A two-dimensional donor in a disc with a magnetic field and a Neumann wall: Temple and Lehmann bounds

In effective atomic units, H = ½(−i∇ + A)² − 2/r acts in the 2D continuum region r < 4, with ∂ψ/∂r = 0 at r = 4. The vector potential A_φ = 0.25r describes a uniform field B = 0.5. States go as e^(imφ). Enclose E, the lowest level with m = −1. Levels are counted within that sector.

Bounds, including intermediate ones, are rounded outwards (lower ones down, upper ones up). Gaps and percentages come from the printed numbers.

If E < ρ ≤ E₂, the second level, then (H − E)(H − ρ) ≥ 0. That gives Temple's E ≥ ⟨H⟩ − variance/(ρ − ⟨H⟩) whenever ⟨H⟩ < ρ. Here ½(m/r + A_φ)² = 0.5/r² − 0.25 + 0.03125r². A polynomial with one node whose local energy Hψ/ψ is proved to exceed −0.312 shows that E₂ does too. Rounding down, take ρ = −0.32.

Put r = 4x and write the radial function as r f(x). On 0 < x < 1,
  Hf = [−x f″ − 3f′ − (16 + 8x − 16x³)f]/(32x).
The measure is x³ dx, and f needs f′(1) = −f(1). The first four basis functions are
  f₁ = 2 − x,  Hf₁ = −(29/32)/x + (1/4)x + x² − ½x³
  f₂ = 3x − 2x²,  Hf₂ = −(9/32)/x − 1 + (1/4)x + ½x² + (3/2)x³ − x⁴
  f₃ = 4x² − 3x³,  Hf₃ = −1 − (19/32)x + ½x² + (3/4)x³ + 2x⁴ − (3/2)x⁵
  f₄ = 5x³ − 4x⁴,  Hf₄ = −(75/32)x + ½x² + (3/4)x³ + x⁴ + (5/2)x⁵ − 2x⁶
i, j | ⟨fᵢ, fⱼ⟩ | ⟨fᵢ, Hfⱼ⟩ | ⟨Hfᵢ, Hfⱼ⟩
1, 1 | 11/30 | −937/4480 | 113147/645120
1, 2 | 67/210 | −6509/40320 | 914261/7096320
2, 2 | 2/7 | −1699/13440 | 19867/202752
1, 3 | 47/168 | −2587/20160 | 287075/2838528
2, 3 | 43/168 | −7439/73920 | 14777143/184504320
3, 3 | 7/30 | −7783/98560 | 1271791/18450432
1, 4 | 125/504 | −23249/221760 | 15573851/184504320
2, 4 | 83/360 | −183/2240 | 4282757/61501440
3, 4 | 211/990 | −80051/1281280 | 650203/10250240
4, 4 | 13/66 | −545219/11531520 | 127815/2050048

Alone, f₁ has ⟨H⟩ = −2811/4928 ≈ −0.5704 and variance 0.15296. Subtracting 0.15296/0.2504 ≈ 0.611 gives E ≥ −1.182.
The 2×2 secular equation 301824ε² + 314916ε + 38495 = 0 has roots −0.90197 and −0.14140 (rounded up), so E ≤ −0.90197. Lehmann's vector, which maximizes the Temple bound, is near
  f = 2f₁ − f₂ = 4 − 5x + 2x²,
  Hf = −(49/32)/x + 1 + (1/4)x + (3/2)x² − (5/2)x³ + x⁴,
with ⟨H⟩ = −12793/19200 ≈ −0.666 and variance 0.1529. Subtracting 0.1529/0.346 ≈ 0.442 gives E ≥ −1.108.
The 3×3 secular equation ε³ + 0.372023ε² − 0.951897ε − 0.284261 ≈ 0 has roots −1.0287, −0.29143 and 0.94815 (rounded up), so E ≤ −1.0287. Lehmann's vector is near
  f = f₁ + 2f₂ − 2f₃ = 2 + 5x − 12x² + 6x³,
  Hf = −(47/32)/x + (31/16)x + x² + x³ − 6x⁴ + 3x⁵,
with ⟨H⟩ = −52931/81664 ≈ −0.648 and variance 0.1468. Subtracting 0.1468/0.328 ≈ 0.448 gives E ≥ −1.096.
The 4×4 secular equation ε⁴ − 2.301493ε³ − 2.515935ε² + 1.810652ε + 0.7276308 ≈ 0 has roots −1.0627, −0.31090, 0.75381 and 2.9214 (rounded up), so E ≤ −1.0627. Lehmann's vector is near
  f = 3f₁ + f₂ − f₃ − f₄ = 6 − 6x² − 2x³ + 4x⁴,
  Hf = −3/x + (63/16)x + (5/2)x² − (3/2)x³ − 4x⁴ − x⁵ + 2x⁶,
with ⟨H⟩ ≈ −0.6608 and variance 0.14745. Subtracting 0.14745/0.3408 ≈ 0.433 gives E ≥ −1.094.

More polynomials close the gap, which is given relative to Δ = E₂ − E ≈ 0.755:
functions | Ritz upper | Temple with Ritz's vector | Lehmann lower | gap/Δ | seconds
1 | −0.57 | −1.19 | −1.19 | 0.82 | 0.001
2 | −0.90 | −1.32 | −1.11 | 0.28 | 0.002
3 | −1.028 | −1.256 | −1.092 | 0.085 | 0.004
4 | −1.062 | −1.115 | −1.092 | 0.040 | 0.004
6 | −1.06702 | −1.06749 | −1.06739 | 4.9e-4 | 0.007
8 | −1.06704164 | −1.06704286 | −1.06704245 | 1.1e-6 | 0.01
11 | −1.067041661481 | −1.067041661527 | −1.067041661506 | 3.3e-11 | 0.02

At ρ = −0.32, raising the lower bound from −1.092 to −1.067041661506 closes 83% of the 4-function gap.

The sector's lowest level of H + gr² is concave in g, with slope ⟨r²⟩. Local-energy bounds put it above −1.064579 at g = 0.001, above −1.069521 at g = −0.001 and below −1.067041 at g = 0. The two chords give 2.462 ≤ ⟨r²⟩ ≤ 2.480.